Delsarte–Yudin bounds for 31 particles on the sphere S³ with the flat-topped repulsion exp(−(r/1.2)⁸)

N = 31 classical particles lie on the unit sphere in ℝ⁴, and r is the chord between two. The energy E sums exp(−(r/1.2)⁸) over all 465 pairs, and E₀ is its minimum. Particles may coincide.

Bounds are rounded outwards (lower ones down, upper ones up). Gaps and the slack on the trial come from the printed bounds, and shares of the slack are rounded so that they add up.

Write exp(−(r/1.2)⁸) as f(t), with t = x·y = 1 − r²/2. The zonal polynomials of S³ are P₁ = t, P₂ = (4t² − 1)/3, P₃ = 2t³ − t, P₄ = (16t⁴ − 12t² + 1)/5, P₅ = (16t⁵ − 16t³ + 3t)/3, … By the addition theorem, each structure factor S_k = 1 + (2/31) Σ_pairs P_k(t) is a sum of squares. For h = Σ c_k P_k,
E = 480.5 c₀ − 15.5 h(1) + Σ_pairs (f − h) + 15.5 Σ_(k≥1) c_k S_k,
so E₀ ≥ 480.5 c₀ − 15.5 h(1) if h ≤ f and c₁, c₂, … ≥ 0. Numerically f = 0.288 + 0.667 P₁ + 0.461 P₂ − 0.140 P₃ − 0.397 P₄ − 0.116 P₅ + 0.195 P₆ + … The negative P₃ term rules out h = f.

Linear programs find h, and interval arithmetic proves h ≤ f. The dual optimum (uncertified) gives a particle w partners at each contact point t, and its first negative S_k shows the least degree worth trying next.
degree | t (w) with w ≥ 0.01 | f(t) | lower bound | next S_k ≤ −0.002 (k ≤ 20) | seconds
1 | −0.033 (30) | 0.014 | 6.6 | S₂ = −9.0 | 0.09
2 | −1 (4.3), 0.036 (23.3), 1 (2.4) | <10⁻¹², 0.04, 1 | 52.34 | S₃ = −1.7 | 0.04
3 | −1 (3.9), 0 (23.3), 1 (2.9) | <10⁻¹², 0.024, 1 | 53.286 | – | 0.08

The best of 300 descents puts the particles on 8 sites, to within r = 0.02: 7 sites holding 4 and 1 site holding 3. Pairs of sites lie at t = −1 (×1), −1.000 (×3), −0.010 (×6), 0.0001 (×12), 0.010 (×6). Its S_k start 0.018, 0.032, 0.050, 12, 0.025, 4.4. Its verified energy gives 53.286 ≤ E₀ ≤ 53.672. Relative to the upper bound, the gap is 88% at degree 1, 2.5% at 2 and 0.72% at 3.

A short certificate is exactly
h = 0.14314 + 0.4302 P₁ + 0.3568 P₂ + 0.0698 P₃,
with h ≤ f proved on 21 subintervals. It has h(1) = 0.99994 against f(1) = 1, so E₀ ≥ 53.279. Its slack on the trial is 0.393. From unrounded values, the S_k supply 90.6% of that, including S₁ (31.5%), S₂ (45.3%) and S₃ (13.8%). The table shares out the rest, assigning the trial's pairs to the nearest local minimum of f − h.
t | P₁, P₂, P₃ | f | h | pairs | share of slack
−1 | −1, 1, −1 | <10⁻¹² | −0.00006 | 60 | 1.3%
3×10⁻⁵ | 3×10⁻⁵, −0.333, −3×10⁻⁵ | 0.02422 | 0.02422 | 360 | 7.4%
1 | 1, 1, 1 | 1.00000 | 0.99994 | 45 | 0.7%

The same h gives E₀ ≥ 0.07157N² − 0.49997N for every N.
N | lower | trial's sites × occupancy | upper
29 | 45.691 | 5×4 + 3×3 | 46.504
30 | 49.413 | 6×4 + 2×3 | 50.074
31 | 53.279 | 7×4 + 1×3 | 53.672
32 | 57.28864 | 8×4 | 57.29572
33 | 61.440 | 1×5 + 7×4 | 61.842

Must particles come close? If all pairs have r ≥ r₀, h ≤ f is only needed there, and degree 20 gives E ≥ 53.303 for r₀ = 0.02, E ≥ 53.392 for r₀ = 0.05 and E ≥ 53.713 for r₀ = 0.1. The last exceeds the upper bound, so every ground state has a pair with r < 0.1.